Casimir bounds for Fe₇ as a pair of butterflies sharing a body site

All 7 sites are Fe³⁺ (s = 5/2). H = Σ J Sᵢ·Sⱼ over 10 bonds (model values, cm⁻¹):
J = 50 on 1–2, 2–3
J = 10 on 1–4, 1–5, 2–4, 2–5, 2–6, 2–7, 3–6, 3–7
Bound E₀, the lowest of its 279,936 energies, by splitting H into solvable pieces.

Bounds are rounded outwards (lower ones down, upper ones up). Gaps, the slack and its shares come from the printed numbers.

If H is a sum of pieces, E₀ is at least the sum of their lowest eigenvalues. S(A) sums the spins on the sites A, so S(A)² = Σ s(s+1) + 2Σ Sᵢ·Sⱼ. Two such spins of sizes a and b, coupled to c (written a ⊗ b → c), have S(A)·S(B) = [c(c+1) − a(a+1) − b(b+1)]/2. Images are under the 8 symmetries generated by (6 7), (4 5) and (1 3)(4 6)(5 7).

Minimizing each bond, E₀ ≥ −2×50×(5/2)×(5/2 + 1) − 8×10×(5/2)×(5/2 + 1) = −1575. That would need S₂·S(1,3…7) = −6×8.75 = −52.5, below its minimum −40.

A star is a site with some of its neighbours. A linear program shares the couplings among stars:
  10 S₁·S(2,4,5) ≥ −10×(5/2)×(15/2 + 1) = −212.5; likewise S₃·S(2,6,7)
  10 S₂·S(1,3,4) ≥ −10×(5/2)×(15/2 + 1) = −212.5; likewise S₂·S(1,3,5), S₂·S(1,3,6) and S₂·S(1,3,7)
Pairs in several pieces get their full J: 5×10 = 50 on 1–2 (and pairs equivalent by symmetry). So E₀ ≥ −2×212.5 − 4×212.5 = −1275. No weights do better: ⟨Sᵢ·Sⱼ⟩ = −7.5 on 1–2, 2–3; −6.875 on 1–4, 1–5, 3–6, 3–7; −6.25 on 2–4, 2–5, 2–6, 2–7 obeys all such inequalities at this energy. But it makes S(1,2,4)² = 26.25 + 2×(−7.5 − 6.875 − 6.25) = −15, below its minimum 0.75.

Adding triangles:
  5 S(1,2,4)² ≥ 5×(1/2)×(3/2) = 3.75; likewise S(1,2,5)², S(2,3,6)² and S(2,3,7)²
  30 S₂·S(1,3) ≥ −30×(5/2)×(5 + 1) = −450
Pairs in several pieces get their full J: 30 + 2×10 = 50 on 1–2 (and pairs equivalent by symmetry). Subtract the squares' s(s+1) terms, 60×8.75 = 525. So E₀ ≥ 4×3.75 − 450 − 525 = −960. Bicliques such as S(1,2)·S(4,5) gain nothing.

S(A)², S(B)² and S(A)·S(B) commute, so mixed pieces are solvable too, bonded or not:
  10 S(1,2)·S(4,5) + 15 S(1,2)² is least at 2 ⊗ 5 → 3: 10×(−12) + 15×6 = −30 [2 images]
  20 S₂·S(1,3) ≥ −20×(5/2)×(5 + 1) = −300
Pairs in several pieces get their full J: 30 + 20 = 50 on 1–2 (and pairs equivalent by symmetry). Subtract the squares' s(s+1) terms, 60×8.75 = 525. So E₀ ≥ −2×30 − 300 − 525 = −885.

Any state's mean energy bounds E₀ from above. A collinear state with 2 down frustrates 1–4, 1–5, 3–6, 3–7 and gives −2×312.5 − 4×62.5 + 4×62.5 = −625. In a coupled state Sᵢ acts as gᵢS(A) (projection theorem), with g = 1 at first. Joining A to B adds the energy K times the product S(A)·S(B), where K = Σ J gᵢgⱼ over the bonds between them:
  Align S(1,3) to 5: g = 1/2.
  Align S(4,5,6,7) to 10: g = 1/4.
  S(1,3) with S₂, 5 ⊗ 5/2 → 5/2: product (8.75 − 30 − 8.75)/2 = −15, K = 2×50×(1/2) = 50, energy −750; g scales by (30 − 15)/8.75 = 12/7 and −5/7.
  S(1,2,3) with S(4,5,6,7), 5/2 ⊗ 10 → 15/2: product (63.75 − 8.75 − 110)/2 = −27.5, K = 4×10×(1/4)×(6/7) + 4×10×(−5/7)×(1/4) = 10/7, energy −275/7.
So E₀ ≤ −750 − 275/7 = −5525/7, with S = 15/2.

method | certified E₀ | relative gap to −815.87
10 bonds | ≥ −1575.00 | 93%
+ 69 stars | ≥ −1275.00 | 56%
+ 4 triangles | ≥ −960.00 | 18%
+ 2 bicliques | ≥ −960.00 | 18%
3 pieces as above | ≥ −885.00 | 8.5%
SDP, ⟨O†O⟩ ≥ 0 for O linear in the spins (7 moments, <0.1 s) | ≥ −945.01 | 16%
SDP, O quadratic (61 moments, <0.1 s) | ≥ −821.56 | 0.70%
collinear | ≤ −625.00 | 23%
coupled | ≤ −789.28 | 3.3%
matrix-product state (36 multiplets kept, S = 15/2, 1 s) | ≤ −815.87 | 0

Uncertified ⟨Sᵢ·Sⱼ⟩, averaged over images, in the matrix-product state (coupled state in brackets): −7.12 (−7.50) on 1–2, −4.90 (−5.89) on 1–4, 2.30 (4.91) on 2–4. The last split's slack, −815.87 + 885 = 69.13, divides among its pieces by how far their means in that state (from unrounded correlations) exceed their minima:
piece | mean | minimum | share with images
10 S(1,2)·S(4,5) + 15 S(1,2)² | −3 | −30 | 78%
20 S₂·S(1,3) | −284.7 | −300 | 22%